Barta's bound for the Heisenberg model on a 7-site fragment of the honeycomb lattice

For 7 spins 1/2, H = Σ Sᵢ·Sⱼ over 6 bonds: 1–3, 2–5, 3–4, 3–6, 5–6, 6–7. Bound the lowest energy E with total Sᶻ = 1/2, and the step from E to the lowest energy with Sᶻ = 3/2.

Bounds are rounded outwards (lower ones down, upper ones up) unless marked “about”. Errors and the step's range come from the printed bounds.

Rotating the sublattice {3,5,7} by π about z (Marshall) makes every exchange element −1/2, so E ≥ min Hψ/ψ for any ψ > 0 on the 35 configurations with 3 spins down. By Lieb–Mattis the ground state has spin (4 − 3)/2 = 1/2, so E is its energy. If a counts antiparallel bonds, ψ = 1 has Hψ/ψ = 1.5 − a. As a is at most 6 and averages 6×2×3×4/(7×6) = 24/7, −4.5 ≤ E ≤ −1.928.

Take ψ = tᵃ with t = 1.41. Exchanging an antiparallel bond's spins adds −½t^(the change in a) to the diagonal energy. The worst configuration at each a:
a | configurations | down spins of the worst | Hψ/ψ
6 | 1 | {3,5,7} | −1.5 − ½(t⁻¹ + 3t⁻² + t⁻³ + t⁻⁴) ≥ −2.914
5 | 5 | {2,3,6} | −1 − ½(3 + 2t⁻¹) ≥ −3.210
4 | 9 | {3,5,6} | −0.5 − ½(t² + t + 2) ≥ −3.200
3 | 14 | {1,2,7} | −½(2t² + t) ≥ −2.694
2 | 5 | {5,6,7} | 0.5 − ½(t⁴ + t) ≥ −2.182
1 | 1 | {1,3,4} | 1 − ½(t⁴) ≥ −0.977
So E ≥ −3.210. Raising t worsens the row a = 4, and lowering it a = 5. Numerically, those values of a hold 25% and 37% of the true state's weight.

For comparison, H is the sum of the stars of 1, 2 and 3 bonds around {3,5,7}, with the minima −(1 + 2)/4, −(2 + 2)/4 and −(3 + 2)/4, so E ≥ −0.75 − 1 − 1.25 = −3.

The eigenvector certifies −2.71548 ≤ E ≤ −2.71547. Barta's and Rayleigh's bounds, each optimized, with parameters counted after symmetry and errors relative to that upper end:
  tᵃ (1 parameter): −3.208 (18%) and −2.534 (6.7%)
  a factor per bond and site (10 parameters): −2.752 (1.3%) and −2.683 (1.2%)
  + pairs at distance 2 (15 parameters): −2.743 (1.0%) and −2.71483 (0.024%)
  + all pairs (15 parameters): −2.743 (1.0%) and −2.71483 (0.024%)
Rayleigh's best t is about 1.651, and at its unrounded value Barta's bound is about −4.0.

With 2 spins down, such functions give [−2.109385, −2.109383]. So by them alone the step lies between −2.109385 + 2.71483 = 0.605445 and −2.109383 + 2.743 = 0.633617. That sector's eigenvector certifies [−2.109384, −2.109383], and the two eigenvectors narrow the difference to [0.606086, 0.606097].